Error bounds on the C2–C3 π bond order in 3-fluoropyridine

3-Fluoropyridine, C₅H₄FN, is the planar ring N–CH–C(F)–CH–CH–CH, numbered 1 to 6 in that order, with F7 on C3. The ring atoms lie on a circle in the yz plane, with z pointing from its centre to N1 and numbers increasing from +z towards +y, and outside bonds are radial. It has N1–C2 = 1.33, C2–C3 = 1.40, C3–C4 = 1.39, C4–C5 = 1.40, C5–C6 = 1.40, C6–N1 = 1.33, C3–F7 = 1.34 and C–H = 1.09 Å. Ĥ is the Coulomb Hamiltonian of 8 π electrons (42 more are frozen) in 7 orbitals: π₁² π₂² π₃² π₄² of Hartree–Fock (RHF) in cc-pVDZ, and the 3 virtual π combinations closest to the STO-3G space. Its rounded integrals define a finite-basis problem, not the continuum one. Energies are in mEh, with totals counted from E(RHF) = −345.565 Eh. The Fock levels are π₁ −703 (84% on F7), π₂ −546 (28% on N1), π₃ −391 (38% on C4), π₄ −351 (27% on C6), π₅ 199 (33% on C4), π₆ 213 and π₇ 435. Percentages are uncertified weights of orbitals on atoms and, below, of vectors in excitations i → a of the RHF determinant (only the largest are listed).

ψ is the lowest of 490 ¹A′ states (in Cs), and A is the C2–C3 π bond order, ½(u†v + v†u) summed over spin, for their atomic p_x orbitals u and v. Operators are projected on these states. Atomic orbitals are the valence STO-3G functions, projected on the active orbitals and Löwdin-orthogonalized. Enclose ⟨A⟩ in ψ from the means E, a and standard deviations σ, Δ of Ĥ, A in trial states φ: configuration interaction truncated by excitation rank. A sharp floor under the second level may be used. Bounds are rounded outwards. Widths are taken from the printed bounds; other table entries, intermediate steps and diagnostics use unrounded values.

As an exception, ratios quoted in the text come from the printed numbers. Bounds on sin θ are rounded up, and the worst-case cos θ down.

The one-electron matrix of A has the rounded eigenvalues −0.5, 0 (×5), 0.5. Filling the unrounded ones from either end with 4 pairs gives A₋ = −1 ≤ A ≤ A₊ = 1. Shell by shell, RHF gives 2×0.0397 (π₁) + 2×0.1097 (π₂) − 2×0.0676 (π₃) + 2×0.2379 (π₄) ≈ 0.639. The determinant's Δ² = 2×0.145² (π₄ → π₅) + 2×0.125² (π₃ → π₆) + 2×0.105² (π₃ → π₇) + 2×0.0914² (π₂ → π₅) + 2×0.0838² (π₁ → π₅) + 2×0.0585² (π₂ → π₆) + … ≈ 0.385², and its σ² = 237² is 18% π₃ π₄ → π₅ π₆, 13% π₂ π₃ → π₅ π₇ and 12% π₃² → π₅². The second ¹A′ level (46% π₄ → π₅), rounded down, is β = 168. A verified Cholesky factorization of Ĥ − β plus a rank-one term proves that only ψ lies below it (this step needs the whole matrix, and is not timed below).

Write ψ = φ cos θ + χ sin θ, with χ ⊥ φ. Any admixture of levels above β adds to the spread of φ's energy, so (Temple, Eckart) tan θ ≤ σ/(β − E), which for CISD is 78.28/(168 + 67.2): at worst, sin θ = 0.3158 and cos θ = 0.9488. If B ⪰ 0 has mean b in φ, Cauchy–Schwarz gives ⟨B⟩ ≥ ⟨ψ|B|φ⟩²/b ≥ (b cos θ − Δ sin θ)²/b for a positive bracket (Weinhold). Here a = 0.609 and Δ = 0.4577. For B = A + 1 the bracket is 1.609×0.9488 − 0.4577×0.3158 = 1.382, so ⟨A⟩ ≥ −1 + 1.382²/1.609 ≈ 0.18. For B = 1 − A the bracket is 0.391×0.9488 − 0.4577×0.3158 = 0.226, so ⟨A⟩ ≤ 1 − 0.226²/0.391 ≈ 0.87.

The same steps for each trial state, with the milliseconds taken to find it, give:
φ | dimension | ms | E | σ | a | Δ | sin θ ≤ | lower | upper
RHF | 1 | <0.1 | 0.0 | 237 | 0.639 | 0.385 | 0.816 | −0.76 | A₊
CISD | 91 | 0.4 | −67.2 | 78.3 | 0.609 | 0.458 | 0.316 | 0.18 | 0.87
CISDT | 255 | 2 | −68.2 | 71.4 | 0.608 | 0.461 | 0.290 | 0.22 | 0.86
CISDTQ | 420 | 7 | −71.6 | 9.62 | 0.603 | 0.471 | 0.0402 | 0.562 | 0.641
CISDTQ5 | 480 | 10 | −71.6 | 9.46 | 0.603 | 0.471 | 0.0395 | 0.563 | 0.640

The width at CISDTQ5 is 2.1 times 0.0367, the distance from RHF's 0.6393 to the uncertified true 0.6026.

Diagonalization (uncertified) gives E₀ = −71.65 and ⟨A⟩ = 0.6026, and locates the slack. For some of the trial states, the table compares the bound on sin θ that an exact E₀ would allow with the true value, and then shows what the error χ is made of and how much it changes ⟨A⟩:
φ | E − E₀ | Eckart's √((E − E₀)/(β − E₀)) | true sin θ | χ | unsigned cosine of χ and (A − a)φ | linear term, sin 2θ ⟨χ, Aφ⟩ | ⟨A⟩ − a
CISD | 4.4 | 0.14 | 0.061 | 64% quadruples | 0.066 | −0.0037 | −0.0061
CISDT | 3.4 | 0.12 | 0.052 | 90% quadruples | 0.068 | −0.0032 | −0.0051
CISDTQ | 0.036 | 0.013 | 0.0038 | 93% 6-fold excitations | 0.021 | −7.5×10⁻⁵ | −9.3×10⁻⁵
CISDTQ5 | 0.035 | 0.013 | 0.0038 | 98% 6-fold excitations | 0.021 | −7.3×10⁻⁵ | −9.1×10⁻⁵

At CISDT, the bound on sin θ is 5.6 times the truth: it allows for an error only 240 above E₀, while the root-mean-square excitation is 1380. For CISDT, (A − a)φ is 74% singles and χ mainly quadruples, and taking the two as parallel overstates the linear term 15-fold.

With CISDTQ5's sin θ ≤ 0.0395, the same quantity at some other places is bounded too:
place | range | RHF | a | Δ | lower | upper
N1–C2 | [−1, 1] | 0.667 | 0.626 | 0.471 | 0.586 | 0.663
C3–C4 | [−1, 1] | 0.654 | 0.618 | 0.466 | 0.578 | 0.655
C4–C5 | [−1, 1] | 0.666 | 0.628 | 0.466 | 0.588 | 0.665
C5–C6 | [−1, 1] | 0.663 | 0.626 | 0.467 | 0.586 | 0.663
C6–N1 | [−1, 1] | 0.664 | 0.624 | 0.472 | 0.584 | 0.661
C3–F7 | [−1, 1] | 0.24 | 0.240 | 0.472 | 0.200 | 0.278

This proves the order C3–F7 < {C2–C3, C3–C4, C6–N1, N1–C2, C5–C6, C4–C5}.